The lowest D level of four bosons on a centre of charge 6, by projecting the repulsion

Four identical spinless bosons of unit mass and charge −1 move around a fixed charge Z = 6. In the continuum and in atomic units, H = Σᵢ(pᵢ²/2 − 6/rᵢ) + Σᵢ<ⱼ 1/rᵢⱼ. The sector D has L = 2 and even parity, with multiplets at E₁ ≤ E₂ ≤ …. Enclose E₁.

Bounds and ranges are rounded outwards (lower ends down, upper ends up), with the blocks' levels rounded down. The shares kept and each step's gap come from the printed numbers.

Without repulsion the orbitals lie at −18/n², and D begins with 1s³3d at −56; 1s³4d at −55.125. So E₁ ≥ −56. As Z → ∞ the lowest level becomes 1s³3d. The hydrogenic Slater integrals of 1s³3d, in units of Z, are F⁰ = 5/8 for 1s²; F⁰ = 1819/16384, G² = 81/65536 for 1s3d.

For a projector P on pair functions, Cauchy–Schwarz gives 1/r₁₂ ≥ P(P r₁₂ P)⁻¹P (Bazley). With a single function this replaces ⟨1/r₁₂⟩ by 1/⟨r₁₂⟩. At Z = 6 the six pairs of 1s³3d D are:
pair | number | ⟨1/r₁₂⟩ | ⟨r₁₂⟩ | share kept
1s² S | 3 | F⁰ = 3.750 | 0.3646 | 73%
1s3d D | 3 | F⁰ + G²/5 = 0.6676 | 1.768 | 85%
Summed over pairs, that keeps 9.93 of a repulsion of 13.3.

Let P cover all pairs from 1s, 3d, so that a boson outside this set feels no repulsion. Lower all omitted orbitals of each l to the first of them, written for instance ≥4d (Fox). This comparison Hamiltonian splits into blocks. The inner block, with all four in the set, has five states, starting at −46.075. The others have infinitely degenerate levels. Here are the lowest few, one for each symmetry of the core, which is named by its largest component:
1s³ S + ≥4d: −45.772 − 18/16 ≥ −46.897
1s² S + ≥2p, ≥2p: −33.258 − 18/4 − 18/4 ≥ −42.258
The first undercuts −46.075, so E₁ ≥ −46.897.

Next we add hydrogenic shells or compact orbitals r^(l+j) exp(−12r), j = 0, 1, …, whose one-boson levels are also replaced by lower bounds. Compact (1,1) means one s and one p in all. At each step E₁ lies above the lesser of the two block columns, and below full CI in the same orbitals, all verified in interval arithmetic. Gaps are relative to 11.951, the best CI energy's rise above −56, and times leave out the integrals and the other moves.
step | added | states | inner block's lowest level | lowest other block | CI | gap | seconds | other moves tried, and their gaps
1 | 1s, 3d | 5 | −46.075 | S + ≥4d at −46.897 | −42.747 | 35% | 0.06 | –
2 | compact (1,1) | 23 | −44.789 | S + ≥4d at −45.606 | −43.042 | 21% | 0.03 | 4d–5d: 25%
3 | 4d–5d | 203 | −44.989 | S + ≥6d at −44.981 | −43.544 | 12% | 0.07 | compact (2,2,1): 14%
4 | compact (2,2,1) | 785 | −44.460 | S + ≥6d at −44.453 | −43.876 | 4.9% | 0.1 | 6d: 12%
5 | compact (3,3,2,1) | 3145 | −44.283 | S + ≥6d at −44.275 | −43.999 | 2.4% | 0.6 | 6d: 4.9%; 4f: 4.9%
6 | compact (5,4,3,2) | 10090 | −44.214 | S + ≥6d at −44.207 | −44.044 | 1.4% | 1 | 6d: 2.4%; 4f: 2.4%
7 | compact (7,6,5,4,3) | 80201 | −44.163 | S + ≥6d at −44.157 | −44.049 | 0.95% | 10 | 6d: 1.4%; 4f: 1.4%
Step 3 moves the limiting block's ≥4d to ≥6d, worth 18(1/16 − 1/36) = 0.625, and the bound, now set by the inner block, gains 0.617. Thus −44.163 ≤ E₁ ≤ −44.049, from step 7.

These diagnostics are uncertified, and use unrounded values. The last CI state's repulsion of 10.7 comes mainly from the pair symmetries below. The fourth column is the share that the projection misses in each step's own CI state. The last is how far the lowest inner level, whichever state that then is, falls if this symmetry's repulsion is dropped.
symmetry | pairs | repulsion | missed at steps 1–7 | fall
S | 3.00 | 9.64 | 27%, 6.6%, 6.6%, 2.9%, 2.0%, 1.6%, 1.1% | 10.3
D | 3.00 | 0.997 | 15%, 15%, 0.67%, 0.70%, 0.68%, 0.66%, 0.55% | 1.49
In all 0.11 is missed, 95% of it in S pairs, against a last gap of 0.114. Traces aside, the CI state (in brackets, the inner block's) has 2.997 (2.997) s, 0.003 (0.003) p and 1.000 (1.000) d bosons, and in unscreened orbitals it includes 52% (50%) 1s³4d, 42% (44%) 1s³3d and 1.9% (1.7%) 1s³5d.

The D continuum starts at the lowest S level of three bosons, which a separate calculation puts in [−43.56, −43.55]. So E₁ is bound by 0.48 to 0.62. With the inner block's next level in place of its lowest, the best step gives only E₂ ≥ −44.157, which proves no gap above E₁.

Beyond first order, Δ = E₁ + (14/9)Z² − 2.20881Z lies in [−1.416, −1.301]. Projection and CI at other charges give:
Z = 4 (1s, 2p, 3d–10d + 14 compact): E₁ in [−17.452, −17.345], Δ in [−1.399, −1.291]
Z = 10 (1s, 3d–4d + 25 compact): E₁ in [−135.015, −134.753], Δ in [−1.548, −1.285]